Six spin-½ bosons on Haldane's sphere at 2l = 7 with V₀, V₁ and V₂ repulsion, total spin 1

N = 6 spin-½ bosons share the 8 orbitals of one Landau level on a sphere, a finite shell with l = 7/2. That is the value 2l = (3/2) N − 2 of Halperin's singlet ν = 2/3 state. With n_m the number of pairs of angular momentum 2l − m (spin triplets for even m, singlets otherwise), and Haldane's pseudopotentials V_m as coefficients,
H = n₀ + 0.4 n₁ + 0.1 n₂.
Bound the lowest energy E with total spin S = 1.

Bounds are rounded outwards (lower ones down, upper ones up), and the certificate's constant down. Gaps come from the printed numbers.

The 8 numbers n_m ≥ 0 sum to 15, of which S(S + 1)/2 + 3N(N − 2)/8 = 10 are triplets. Spread evenly over the pair states they give 5.40, the mean energy of all 5,544 states with S = S_z = 1. The best S = 1 vector in 728 occupation states (40 ms) gives E ≤ 2.34. Gaps to the upper bound are given as shares of the 3.06 gained below that mean.

Minimizing ⟨H⟩ over mean n_m, under conditions that every state obeys, bounds E from below. The rank-k density multipole has the square G_k = 6 + 2 Σ R_k(m) n_m ≥ 0, where the 6j symbol in R_k(m) = 8(−1)^m{7/2 7/2 7−m; 7/2 7/2 k} makes it a polynomial in x = (7 − m)(8 − m)/31.5 − 1: R₁ = x, R₂ = (63 x² + 2 x − 21)/40. The spin density gives G′_k = 18 + 2 (Σ_triplet − 3 Σ_singlet) R_k n_m ≥ 0.
With G₁ alone, the minimum 0.87 has n₂ = 79/9, n₃ = 5 and n₄ = 11/9, where R₁ ≈ −0.048, −0.365, −0.619 and G₁ = 0.
With G₁ and G₂ alone, the minimum 1.66 has n₁ = 128/77, n₂ = 10, n₃ = 9/22 and n₇ = 41/14, where R₂ ≈ −0.333, −0.524, −0.333, 1.000 and G₁ = G₂ = 0.
With G₁, …, G₃ alone, the minimum 1.70 has n₀ ≈ 0.240, n₁ = 107/88, n₂ ≈ 9.76, n₃ = 91/88 and n₇ = 2.75, where R₃ ≈ 0.212, −0.515, −0.013, 0.437, −1.000 and G₁ = G₂ = G₃ = 0.
Each row gives the bound, and the multipole that its minimum violates most (relative to its constant term), both from unrounded n_m.
conditions | E ≥ | gap | worst multipole | time
G_k, k ≤ 1 | 0.87 | 48% | G₂ = −6.4 | <1 ms
G_k, k ≤ 2 | 1.66 | 22% | G′₂ = −5.9 | <1 ms
G_k, k ≤ 3 | 1.70 | 21% | G′₂ = −4.0 | <1 ms
all G_k, G′_k | 1.71 | 21% | all ≥ 0 | 2 ms

A rounded certificate for the full linear program subtracts
0.318 G₁ + 0.182 G₂ + 0.023 G₃ + 0.002 G′₂ − 0.005 (triplets − 10)
from H, leaving the constant −3.2240 and pair energies ≥ 0.3286. So E ≥ 15·0.3286 − 3.2240 ≥ 1.70. The best trial state's excess of 0.64 over that sits, by unrounded values, in G₂ (56%), G₃ (17%), n₄ (10%), G₁ (6%), G′₂ (6%) and n₅ (4%), with the other 1% in smaller terms. The unrounded certificate, which isn't printed, proves the stronger 1.71.

In all, 1.71 ≤ E ≤ 2.34, with the lower bound from the unrounded certificate.

The mean n_m at each optimum, and the structure factor from all the unrounded n_m (uncertified):
m | x | spread evenly | linear program | best trial
0 | 0.78 | 4.17 | 0.17 | 0.89
1 | 0.33 | 2.32 | 1.50 | 2.14
2 | −0.05 | 3.06 | 9.40 | 5.91
3 | −0.37 | 1.61 | 1.13 | 1.58
4 | −0.62 | 1.94 | 0 | 1.92
5 | −0.81 | 0.89 | 0 | 0.96
6 | −0.94 | 0.83 | 0.42 | 1.28
7 | −1.00 | 0.18 | 2.38 | 0.32
G_k/6 for k = 1, …, 7, linear program: 0, 0, 0, 3.12, 1.11, 1.99, 0.34.
Best trial: 0.02, 0.32, 0.77, 1.60, 1.43, 1.24, 1.21.

The same conditions, spin by spin:
S | E ≥ | E ≤
0 | 1.71 | 2.14
1 | 1.71 | 2.34
2 | 1.70 | 2.46
3 | 1.76 | 2.64
No spin is excluded for the ground state. A Zeeman term −B S_z forces S = 3 when B > 0.94.